Quantum free energy of a sextic oscillator at T = 2

With ħ and Boltzmann's constant 1, H = p²/2 + V on the whole line, and V = (1/2)x⁶ + x². Bound F = −T ln Z, where Z = tr e^(−H/T).

Bounds are rounded outwards (lower ones down, upper ones up), and the gaps between them come from the printed numbers, unless stated otherwise.

Take a Gaussian state centred at 0 with variances 1/3 in x and 7/3 in p. By Wick, ⟨x⁶⟩ = 5/9 and ⟨x²⟩ = 1/3, so ⟨H⟩ = 7/6 + 5/18 + 1/3 = 16/9. The variances' product is (n + ½)² = 7/9, and that Bose occupation n gives the entropy S = (n + 1)ln(n + 1) − n ln n ≈ 0.8146. Any state has ⟨H⟩ − TS ≥ F (Gibbs–Bogoliubov), so F ≤ 0.1486.

Oscillator states |n⟩ of frequency 5/2 have ⟨H⟩ = (2/25)n³ + (3/25)n² + (181/100)n + 177/200, whose lowest values are 0.885, 2.895, 5.625, 9.555, 15.165. By Peierls's inequality their Boltzmann factors sum to at most Z, so all those with n ≤ 39 together give F ≤ 0.1099.

From below, V = (5/3)x² − 8/27 + P with P = ((1/2)x² + 2/3)(x² − 2/3)² ≥ 0. Dropping P lowers every level, and leaves a harmonic well with floor −8/27 and ω² = 10/3. The floor plus T ln(2 sinh(ω/2T)), about −0.2963 − 0.1134, gives F ≥ −0.4097.

Golden–Thompson, tr e^(A+B) ≤ tr e^A e^B, puts F above its classical value: Z ≤ √(T/2π) ∫e^(−V/T). The first factor is 0.56419, and interval arithmetic puts the integral at most 1.869, so F ≥ −0.1061. Keeping ω²x²/2 with the kinetic energy, for ω = 5/2, Mehler's kernel gives Z ≤ √(ω/(2π sinh(ω/T))) ∫exp((κx² − V)/T) with κ = ω²/2 − Tω tanh(ω/2T) ≈ 0.3520. The first factor is 0.49838, and with κ unrounded the integral is at most 2.0097, so F ≥ −0.0032.

Jensen's inequality for paths about their centroid (Feynman–Hibbs) smears V with variance 1/(12T) = 1/24 into (1/2)x⁶ + (5/16)x⁴ + (133/128)x² + 389/9216. The same formula then bounds Z from below, with an integral of at least 1.73038, so F ≤ 0.0481. Binding paths to their centroid with frequency ω = 3 (Feynman–Kleinert) cuts the variance to v = (T/ω²)(u coth u − 1) ≈ 0.040183, where u = ω/2T, and adds T ln(sinh u/u) − ω²v/2 ≈ 0.00328. The potential is then about 0.5x⁶ + 0.3014x⁴ + 1.036x² + 0.04395. Unrounded, it gives an integral of at least 1.73244, so F ≤ 0.0457.

Another split, picked for its gap in a larger basis, is V = (83/8)x² − 125/8 + P with P = ((1/2)x² + 5/2)(x² − 5/2)². Now keep P, and let Π project on the harmonic well's lowest states. The levels of ΠHΠ bound F from above. Replacing P by the smaller PΠ(ΠPΠ)⁻¹ΠP (Bazley–Fox) bounds it from below, and changes only finitely many harmonic levels, so the rest sum exactly. Gaps are relative to the estimated mean energy above V's minimum, Δ ≈ 1.80.
states | F ≥ | F ≤ | gap/Δ | time
2 | −4.828 | 0.768 | 311% | <0.01 s
4 | −0.302 | 0.202 | 28% | <0.01 s
6 | 0.034 | 0.058 | 1.3% | <0.01 s
8 | 0.0415 | 0.0435 | 0.11% | <0.01 s
12 | 0.041995 | 0.042050 | 0.0031% | <0.01 s
16 | 0.0420073 | 0.0420097 | 0.00013% | <0.01 s
24 | 0.0420079 | 0.0420080 | 5.6×10⁻⁶% | <0.01 s
With 8 states the first levels lie in [0.8485, 0.8489], [2.842, 2.844], [5.416, 5.424], [8.50, 8.54], [12.02, 12.13]. With the first split, 12 states would leave an unrounded gap of 0.18% of Δ. That split's harmonic bound beats the first row's lower bound.

These are the bounds on F over a range of temperatures, with each simple method's parameters chosen anew.
T | harmonic: F ≥ | classical: F ≥ | Mehler: F ≥ | 24 states | Gaussian: F ≤ | Peierls: F ≤ | Hibbs: F ≤ | Kleinert: F ≤
8 | −10.999 | −8.845 | −8.789 | [−8.749, −8.748] | −8.034 | −8.402 | −8.747 | −8.747
4 | −3.275 | −2.367 | −2.293 | [−2.248, −2.247] | −1.950 | −2.094 | −2.245 | −2.246
2 | −0.410 | −0.107 | −0.004 | [0.042, 0.043] | 0.149 | 0.110 | 0.049 | 0.046
1 | 0.492 | 0.517 | 0.672 | [0.711, 0.712] | 0.750 | 0.743 | 0.729 | 0.719
1/2 | 0.702 | 0.562 | 0.797 | [0.839, 0.840] | 0.859 | 0.860 | 0.903 | 0.852